An exciton in a spherical nanocrystal with an ionized acceptor

An electron (1) and a hole (2) have the mass ratio m₂/m₁ = 3. In excitonic units, without image forces, H = −0.375∇₁² − 0.125∇₂² + 1/r₁ − 1/r₂ − 1/r₁₂, in the continuum ball r < 1, with ψ = 0 at its wall. Enclose E, the lowest L = 0 level.

Bounds are rounded outwards (lower ones, floors and orbital energies down, and upper ones and Ritz values up). Gaps and differences come from the printed numbers.

With T₁ and T₂ the kinetic terms, 0.4T₁ + 0.02T₂ − 1/r₁₂ is hydrogen-like with 1/μ = 0.305, so it's at least −μ/2 ≥ −1.64. The rest, with 0.6T₁ and 0.98T₂, has independent particles. Their orbitals, bounded by local energies and named as in hydrogen, put floors under the first levels. The last column is an estimate from above, from the largest basis below.
level | orbitals | their energies | floor | Ritz value
1 | 1s 1s | 4.46, −1.99 | 0.83 | 1.99
2 | 1s 2s | 4.46, 1.58 | 4.40 | 5.89
3 | 2p 2p | 6.35, 0.52 | 5.23 | 8.03
4 | 2s 1s | 11.86, −1.99 | 8.23 | 11.61
5 | 2p 3p | 6.35, 4.89 | 9.60 | 12.66
Given a floor ρ under level 2, Temple's inequality is E ≥ ⟨H⟩ − variance/(ρ − ⟨H⟩) for ⟨H⟩ < ρ. Lehmann's method optimizes it, and can use any later floor that exceeds the previous level's Ritz value, as at levels 2 and 4.

Let x₁, x₂ and x₁₂ be the distances in units of the radius. Trial functions are (1 − x₁)(1 − x₂) times a polynomial Q in them.
Q = 1 has, in the unit ball, ⟨−½∇₁²⟩ = 5, ⟨−½∇₂²⟩ = 5, ⟨1/x₁⟩ = 5/2, ⟨1/x₂⟩ = 5/2 and ⟨1/x₁₂⟩ = 25/14. In H these count 0.75, 0.25, 1, −1 and −1 times. So ⟨H⟩ ≈ 3.750 + 1.250 + 2.500 − 2.500 − 1.786, and E ≤ 3.22. With variance 14.87, Temple subtracts 14.87/1.186: E ≥ −9.4, which is weaker than level 1's floor.
Q = 3 + x₁ − 3x₂ − x₁₂ has ⟨−½∇₁²⟩ = 15741/3067, ⟨−½∇₂²⟩ = 26103/3067, ⟨1/x₁⟩ = 7342/3067, ⟨1/x₂⟩ = 11410/3067 and ⟨1/x₁₂⟩ = 6850/3067. So ⟨H⟩ ≈ 3.849 + 2.128 + 2.394 − 3.720 − 2.233, and E ≤ 2.42. With variance 10.69, Temple subtracts 10.69/1.982: E ≥ −2.98, which is weaker than level 1's floor.
Q = −9 − 8x₁ + 18x₂ + 4x₁₂ + 3x₁² + 4x₁x₂ − 11x₂² + x₁x₁₂ − 2x₂x₁₂ − x₁₂² has ⟨−½∇₁²⟩ ≈ 5.07663, ⟨−½∇₂²⟩ ≈ 9.11066, ⟨1/x₁⟩ ≈ 2.32722, ⟨1/x₂⟩ ≈ 4.13644 and ⟨1/x₁₂⟩ ≈ 2.22888. So ⟨H⟩ ≈ 3.807 + 2.278 + 2.327 − 4.136 − 2.229, and E ≤ 2.05. With variance 2.634, Temple subtracts 2.634/2.353: E ≥ 0.92.

All Q up to a given degree, with gaps relative to ⟨1/r₁₂⟩ ≈ 2.25:
degree | functions | level whose floor is used | Lehmann lower | Ritz upper | relative gap | seconds, given the integrals
0 | 1 | 2 | −10 | 3.3 | 5.9 | 0.007
1 | 4 | 2 | −1.3 | 2.36 | 1.6 | 0.006
2 | 10 | 2 | 1.19 | 2.042 | 0.38 | 0.008
3 | 20 | 2 | 1.84 | 1.9908 | 0.067 | 0.01
4 | 35 | 4 | 1.9810 | 1.98574 | 0.0021 | 0.01
5 | 56 | 4 | 1.98498 | 1.985434 | 2.0e-4 | 0.01
7 | 120 | 4 | 1.985391 | 1.9854135 | 1.0e-5 | 0.02
9 | 220 | 4 | 1.9854098 | 1.9854130 | 1.4e-6 | 0.06
The first of these printed bounds to beat the floor 0.83 is at degree 2.

At degree 5, keeping only some powers of x₁₂, with the best Ritz value standing for E:
powers | functions | Lehmann | Ritz | E − Lehmann | Ritz − E
0 only | 21 | 1.40 | 2.073 | 0.59 | 0.088
0, 2, 4 | 34 | 1.49 | 2.003 | 0.50 | 0.018
0, 1 | 36 | 1.895 | 1.9904 | 0.090 | 0.0050

The best function's kinetic energies are 3.796 and 2.593, and the central charge contributes 2.320 and −4.473 (uncertified). As the radius varies:
radius | lower | upper
0.6 | 9.6884 | 9.6885
0.8 | 4.3742 | 4.3743
1 | 1.9854 | 1.9855
1.2 | 0.7190 | 0.7191